Moment hierarchy for the transverse-field Ising antiferromagnet on the Union Jack lattice, J = (1, 0.6), h = 0.6

Spins 1/2 with Pauli matrices X, Y, Z sit on the infinite Union Jack lattice (the dual of the tiling 4.8²). Its 2D cell has two sites (A, B), and A(1,0) is A shifted by (1,0) cells. Each cell's six bonds form two symmetry classes:
class 1, J₁ = 1: A–A(1,0), A–A(0,1) (making a connected net)
class 2, J₂ = 0.6: A–B, A–B(1,0), A–B(0,−1), A–B(1,−1) (making a connected net)
H = Σ J ZᵢZⱼ − h Σ Xᵢ counts each bond once, with h = 0.6. Bound the ground-state energy per site, e.

Bounds and proved ranges are rounded outwards (lower ends down, upper ends up), and a tiny safety margin can shift even round values. Gaps and percentages come from the printed numbers.

Let z₁, z₂ be the means of ⟨ZZ⟩ over each class and x(A), x(B) those of ⟨X⟩ over each letter's sites. Then e = z₁ + 1.2 z₂ − 0.3 x(A) − 0.3 x(B). Squares give a first bound. Products are symmetrized, so that anticommuting strings cancel, and a string outside H is bounded by ±1.
Call A site 0 and A(1,0), A(−1,0), A(0,1), A(0,−1), B, B(1,0), B(0,−1), B(1,−1) sites 1 to 8, with T₁ = Z₀Z₁+Z₀Z₂+Z₀Z₃+Z₀Z₄, T₂ = Z₀Z₅+Z₀Z₆+Z₀Z₇+Z₀Z₈ and T₃ = X₀. For V = −1.5 − 0.27 T₁ − 0.01 T₂ + T₃,
  0 ≤ V² = 2.25 + 0.81 T₁ + 0.03 T₂ − 3T₃ + 0.0729 T₁² + 0.0054 T₁T₂ − 0.54 T₁T₃ + 0.0001 T₂² − 0.02 T₂T₃ + T₃².
On average T₁ = 4z₁, T₂ = 4z₂, T₃ = x(A), T₁² ≤ 16, T₁T₂ ≤ 8 + 8z₂, T₁T₃ = 0, T₂² ≤ 16, T₂T₃ = 0 and T₃² = 1, so 3.24 z₁ + 0.1632 z₂ − 3x(A) ≥ −4.4612.
Call B site 0 and A, A(−1,0), A(0,1), A(−1,1) sites 1 to 4, with T₁ = Z₀Z₁+Z₀Z₂+Z₀Z₃+Z₀Z₄ and T₂ = X₀. For V = −1.73 − 0.98 T₁ + T₂,
  0 ≤ V² = 2.9929 + 3.3908 T₁ − 3.46 T₂ + 0.9604 T₁² − 1.96 T₁T₂ + T₂².
On average T₁ = 4z₂, T₂ = x(B), T₁² ≤ 8 + 8z₁, T₁T₂ = 0 and T₂² = 1, so 7.6832 z₁ + 13.5632 z₂ − 3.46 x(B) ≥ −11.6761.
Multiplying by 0.1 and 0.08727 and adding gives e ≥ −1.4651 + R, with the remainder R = 0.00549 z₁ + 0.00002 z₂ + 0.00196 x(B) (rounded away from zero). Since z₁ ≥ −1, z₂ ≥ −1 and x(B) ≥ −1, R ≥ −0.00747. So e ≥ −1.4726.

Any state bounds e from above. These repeat a unit along the given cell vectors, perhaps with commuting or disjoint gates on top, so that interval arithmetic can evaluate them on the infinite lattice.
optimized unit | repeated by | e ≤
four unentangled spins | (1,1) (1,−1) | −1.3224
four spins with 12 commuting gates exp(−iθSᶻSᶻ), one a bond, in local axes | (1,1) (1,−1) | −1.3244
one 16-site cluster | (2,−2) (1,3) | −1.3239
one 16-site cluster joined by two 4-site gates | (2,−2) (1,3) | −1.3242

The matrix ⟨P†Q⟩ over any list of operators is positive semidefinite in every state. A ground state averaged over symmetries keeps its energy, so entries can be equated under translations and 8 point operations, and many vanish or coincide by spin symmetries and time reversal. Optimizing over the remaining entries, or moments, is a semidefinite program, whose dual certificate is verified in interval arithmetic. Lists are centred on A and B, with 1 included, and reach is the sum of an operator's sites' distances from the centre, in bonds. For example, with A, A(1,0), B, A(−1,0) as sites 0 to 3, the matrix's real part includes
P \ Q | Z₀ | Z₁ | Z₂ | Z₃ | iY₀
Z₀ | 1 | z₁ | z₂ | z₁ | x(A)
Z₁ | z₁ | 1 | ⟨Z₁Z₂⟩ | ⟨Z₁Z₃⟩ | 0
Z₂ | z₂ | ⟨Z₁Z₂⟩ | 1 | z₂ | 0
Z₃ | z₁ | ⟨Z₁Z₃⟩ | z₂ | 1 | 0
iY₀ | x(A) | 0 | 0 | 0 | 1

rung | operators added (how many at each centre) | moments | e ≥ | relative gap to −1.3244 | uncertified z₁, z₂, x(A), x(B) | seconds
1 | X, Y, Z to reach 1 (27+15); H's own bond strings to reach 1 (8+4) | 32 | −1.3546 | 2.3% | −0.90, −0.10, 0.29, 0.84 | <0.1
2 | X, Y, Z to reach 4 (243+231); H's own bond strings to reach 5 (96+84) | 496 | −1.3402 | 1.2% | −0.94, −0.03, 0.25, 0.97 | 1
3 | other Pauli strings on bonds to reach 2 (128+64) | 1315 | −1.3252 | 0.060% | −0.97, −0.01, 0.17, 1.00 | 4
4 | H's own bond strings to reach 8 (208+200); other Pauli strings on bonds to reach 4 (448+384) | 3130 | −1.3249 | 0.038% | −0.97, −0.005, 0.17, 1.00 | 44

Starting from rung 3's −1.3252, each group of operators is either dropped or extended by one shell, and the extensions' gains were used to choose rung 4:
operators | e ≥ if dropped | next reach (how many) | moments | e ≥ if extended
X, Y, Z | −1.3257 | 5 (363+351) | 1671 | −1.3252
H's own bond strings | −1.3296 | 6 (120+112) | 1416 | −1.3252
other Pauli strings on bonds | −1.3402 | 3 (320+224) | 2114 | −1.3249

Rung 4 raises the −1.4726 worked out above to −1.3249, with a separate certificate that isn't printed. So −1.3249 ≤ e ≤ −1.3244. Diagonalizing 16 sites with periods (2,2) (2,−2) gives an uncertified −1.3247. Minimizing and maximizing a mean under rung 3 and e ≤ −1.3244 bounds it too.
symmetry-averaged mean | rung 4, uncertified | best trial state | proved range
z₁ | −0.970 | −0.972 | −0.979 to −0.955
z₂ | −0.005 | −0.003 | −0.010 to −0.001
x(A) | 0.167 | 0.163 | not run
x(B) | 0.998 | 0.999 | ≥ 0.993
ZZ on A–A(1,1) (2 steps) | 0.970 | not run | 0.955 to 0.980
ZZ on A–B(−1,0) (2 steps) | 0.000 | not run | −0.005 to 0.005
ZZ on A–B(−1,1) (3 steps) | −0.0002 | not run | −0.008 to 0.008
ZZ on A–A(2,1) (3 steps) | −0.969 | not run | not run
ZZ on A–A(2,2) (4 steps) | 0.969 | not run | not run

At other values of h, rung 3 and a state with commuting gates, its repeating unit and angles chosen afresh for each row, give these bounds, beside the rung's uncertified means:
h | e ≥ | e ≤ | relative gap | z₁ | z₂ | x(A) | x(B) | ZZ on A–A(1,1)
0 | −1.0001 | −0.9999 | 0.020% | −1.00 | 0.00 | 0.00 | 0.00 | 1.00
0.2 | −1.1029 | −1.1027 | 0.018% | −1.00 | −0.001 | 0.06 | 1.00 | 1.00
0.4 | −1.2112 | −1.2108 | 0.033% | −0.99 | −0.003 | 0.11 | 1.00 | 0.99
0.8 | −1.4448 | −1.4433 | 0.10% | −0.94 | −0.01 | 0.23 | 1.00 | 0.94
1 | −1.5700 | −1.5676 | 0.15% | −0.91 | −0.01 | 0.28 | 1.00 | 0.91
1.4 | −1.8372 | −1.8323 | 0.27% | −0.84 | −0.02 | 0.40 | 0.99 | 0.83